How low can the lattice energy of rigid-ion Rb₂ZrF₆ be, over all crystal structures?

Ions are modelled as classical hard spheres with central point charges: Rb⁺ of radius 1.5 Å, Zr⁴⁺ of radius 0.75 Å and F⁻ of radius 1.35 Å. Two ions that don't overlap have the energy Z_i Z_j/r, with r in Å, so the unit is e²/(4πε₀ Å), about 14.4 eV. The radii only define a model, which needn't reproduce a real compound. Bound E₀, the infimum of the Ewald energy per formula unit over all periodic arrangements with the composition Rb₂ZrF₆, at any density and with any cell.

Bounds are rounded outwards (lower ones down, upper ones up), and the separate crystals' energies up. Gaps come from the printed bounds, as does the final percentage saved, which is rounded up.

Onsager spreads each charge over its ion's surface. By Newton's theorem no pair energy changes, and the total with the self-energies Z²/(2R) is a nonnegative field energy. So E₀ ≥ −(2/1.5 + 16/0.75 + 6/1.35)/2 ≈ −(1.3333 + 21.3333 + 4.4444)/2 ≥ −13.56. Shells of like sign may overlap, since that only lowers their repulsion. So the cations' shells can grow by δ if the anions' shrink by δ. The best δ solves 2/(1.5 + δ)² + 16/(0.75 + δ)² = 6/(1.35 − δ)², and δ = 0.56 gives E₀ ≥ −(2/2.06 + 16/1.31 + 6/0.79)/2 ≈ −(0.9709 + 12.2137 + 7.5949)/2 ≥ −10.39.

The contact distances are Rb–Rb 3, Rb–Zr 2.25, Rb–F 2.85, Zr–Zr 1.5, Zr–F 2.1, F–F 2.7, and the radius ratios are 1.11 and 0.56. Each structure type (or its antitype) below has its free parameters tuned within a range and is shrunk until ions touch. Only the nearest shells are listed.
type | F around Rb | F around Zr | touching, to 0.5% | volume (Å³) | E, at most
K₂PtCl₆ | 12 at 3.45, 12 at 5.69 | 6 at 2.10, 24 at 5.59 | Zr–F | 230 | −7.637
The first is Fm-3m with a = 9.722, Rb at (1/4, 1/4, 1/4), Zr at (0, 0, 0), F at (0.216, 0, 0). Separate crystals, 2 RbF (CsCl type, −0.6184 each) + ZrF₄ (SnF₄ type, −6.6276), give −7.864, which is lower.
The K₂PtCl₆ type lies 2.753 above the better smearing bound. No shells overlap in it, so all of that is field energy.

More generally, replace each pair energy by a smooth h_ij(r) that is no larger beyond contact. If the matrix of Fourier transforms ĥ_ij(k) is positive semidefinite, the sum of h over all pairs and self-pairs is a sum of squares over k, so E₀ ≥ −[2h_RbRb(0) + h_ZrZr(0) + 6h_FF(0)]/2. A semidefinite program takes h_ij as a Gaussian-smoothed pair energy plus a polynomial in r² times a Gaussian, and interval arithmetic verifies it. Its dual is the relaxed optimum, a set of neighbour shells (uncertified, and counted only above 0.02 neighbours) that no crystal need have. Gaps are relative to the best lattice energy found.
method | F touching Rb | F touching Zr | h_RbRb(0), h_ZrZr(0), h_FF(0) | lower bound | gap | seconds (per Gaussian width)
ionic radii | – | – | 0.667, 21.333, 0.741 | −13.56 | 72% | –
shifted radii | – | – | 0.485, 12.214, 1.266 | −10.39 | 32% | –
degree 3 | 2.73 | 13.4 | 0.410, 9.011, 1.415 | −9.17 | 17% | 0.6
degree 7 | 2.64 | 11.2 | 0.4012, 9.1255, 1.2796 | −8.803 | 12% | 1.4
degree 15 | 2.57 | 11 | 0.400, 9.152, 1.267 | −8.777 | 12% | 1.8
degree 23 | 2.56 | 11 | 0.400, 9.153, 1.266 | −8.775 | 12% | 4.8
So −8.775 ≤ E₀ ≤ −7.864.

nearest shells | relaxed optimum | K₂PtCl₆ type
Rb around Rb | 1.11 at 7.62, 4.12 at 8.66 | 6 at 4.86, 12 at 6.87
Zr around Rb | 2.36 at 4.58, 2.11 at 6.85 | 4 at 4.21, 12 at 8.06
F around Rb | 2.56 at 2.85, 5.58 at 4.66 | 12 at 3.45, 12 at 5.69
Zr around Zr | 11.4 at 3.85, 1.42 at 4.71 | 12 at 6.87, 6 at 9.72
F around Zr | 11 at 2.10, 30.2 at 3.89 | 6 at 2.10, 24 at 5.59
F around F | 11.7 at 2.70, 13.6 at 4.10 | 4 at 2.97, 4 at 3.90
Without the hard cores between like charges, the bound falls to −9.35, and the optimum has F–F pairs at 2.10.

So forming Rb₂ZrF₆ from the separate crystals above can save at most 12% of their lattice energy.